Lowest level of a polyomino of 14 squares with free and attractive walls

· A B · · ·
· C D E F ·
G H I J K L
· M N · · ·

In the union of these 14 unit squares, a particle has the energy ∫|∇ψ|² + ∮αψ², so that ∂ψ/∂n + αψ = 0 on the boundary. Here α = −1 along the top of L; and α = 0 (free, or Neumann) on every other wall. Bound the lowest eigenvalue λ, in the continuum. How does λ respond to a change of one wall?

Bounds are rounded outwards (lower ones down, upper ones up). Gaps come from the printed bounds.

A constant ψ gives λ ≤ (−1×1)/14 = −1/14. Along a straight run of squares, the energy per unit probability is at least the lowest level of an interval with the same length and end coefficients.

direction | runs | length | α at the ends | level ≥
along x | AB, MN | 2 | 0, 0 | 0
along x | CDEF | 4 | 0, 0 | 0
along x | GHIJKL | 6 | 0, 0 | 0
along y | ACHM, BDIN | 4 | 0, 0 | 0
along y | EJ, FK | 2 | 0, 0 | 0
along y | G | 1 | 0, 0 | 0
along y | L | 1 | −1, 0 | −1.440

No square's two runs are cheaper than L's, so slicing gives λ ≥ −1.44.

From above, try a piecewise bilinear ψ with these corner values:

 ·  1  1  1  ·  ·  ·
 ·  1  1  2  4  5  ·
 1  1  1  2  4  9 19
 1  1  1  2  4  9 10
 ·  1  1  1  ·  ·  ·

Summed over A to N, ∫|∇ψ|² = (0 + 4 + 0 + 6 + 24 + 94 + 0 + 0 + 6 + 24 + 150 + 384 + 0 + 4)/6 = 116 and ∫ψ² = (36 + 58 + 36 + 84 + 336 + 1132 + 36 + 36 + 84 + 336 + 1596 + 5142 + 36 + 58)/36 = 1501/6. The integral of ψ² is 613/3 where α = −1. So λ ≤ −530/1501 ≤ −0.3530.

Hersch's method gives each shared edge its own number p, and adds p∫ψ² over that edge to the energy on one side and −p∫ψ² on the other, which changes nothing in total. Each square then separates into intervals with these Robin coefficients at their ends (α at walls), and λ is at least the lowest square's level. The table gives each interval's two coefficients and its ground state, with rounded constants and coordinates measured within the square, and adds up the exact levels, each rounded down.

square | x ends: ground state | y ends: ground state | level ≥
A | (0, −0.4): cosh(0.678x) | (−0.1, 0): cosh(0.322(1−y)) | −0.460 − 0.104 = −0.564
B | (0.4, 0): cos(0.593(1−x)) | (−0.7, 0): cosh(0.948(1−y)) | 0.351 − 0.898 = −0.547
C | (0, −0.6): cosh(0.861x) | (0.1, 0.1): cos(0.444y − 0.22) | −0.742 + 0.196 = −0.546
D | (0.6, −1): cosh(1.07x + 0.64) | (0, 0.7): cos(0.751y) | −1.142 + 0.563 = −0.579
E | (1, −0.7): sinh(0.604x + 0.70) | (−0.2, 0): cosh(0.463(1−y)) | −0.365 − 0.215 = −0.580
F | (0.7, 0): cos(0.751(1−x)) | (−0.8, 0): cosh(1.03(1−y)) | 0.563 − 1.066 = −0.503
G | (0, −0.5): cosh(0.772x) | (0, 0): 1 | −0.596
H | (0.5, −0.6): cosh(0.643x + 1.0) | (0, −0.1): cosh(0.322y) | −0.414 − 0.104 = −0.518
I | (0.6, −1): cosh(1.07x + 0.64) | (0.8, 0): cos(0.791(1−y)) | −1.142 + 0.625 = −0.517
J | (1, −0.9): sinh(0.881x + 1.4) | (0, 0.2): cos(0.433y) | −0.776 + 0.187 = −0.589
K | (0.9, −1.1): cosh(1.13x + 1.1) | (0, 0.8): cos(0.791y) | −1.269 + 0.625 = −0.644
L | (1.1, 0): cos(0.890(1−x)) | (0, −1): cosh(1.20y) | 0.792 − 1.440 = −0.648
M | (0, −0.5): cosh(0.772x) | (0, 0): 1 | −0.596
N | (0.5, 0): cos(0.653(1−x)) | (0, −0.8): cosh(1.03y) | 0.426 − 1.066 = −0.640

Hence λ ≥ −0.648, set by L. Subdividing tightens this. Each row below uses the optimal p on its grid for the lower bound, and Rayleigh–Ritz with piecewise biquadratic functions for the upper one. Graded parts grow as 1:3:5:… from both ends.

parts per side | numbers p | functions | lower | upper | gap/(−upper) | time
1 | 18 | 77 | −0.636 | −0.530 | 20% | 8 ms
2 equal | 92 | 265 | −0.592 | −0.545 | 8.6% | 20 ms
4 graded | 408 | 977 | −0.566 | −0.552 | 2.5% | 40 ms
8 graded | 1712 | 3745 | −0.5577 | −0.5543 | 0.61% | 0.1 s
16 graded | 7008 | 14657 | −0.55544 | −0.55457 | 0.16% | 0.6 s

With a single wall changed, the same two methods give these enclosures of λ, for six of the 14 walls.

wall | α | lower | upper
right of N | 0 → ∞ | −0.5515 | −0.5494
bottom of G | 0 → ∞ | −0.5556 | −0.5539
top of G | 0 → ∞ | −0.5555 | −0.5539
bottom of JKL | 0 → ∞ | 0.1419 | 0.1463
bottom of MN | 0 → ∞ | −0.5545 | −0.5529
left of M | 0 → ∞ | −0.5553 | −0.5537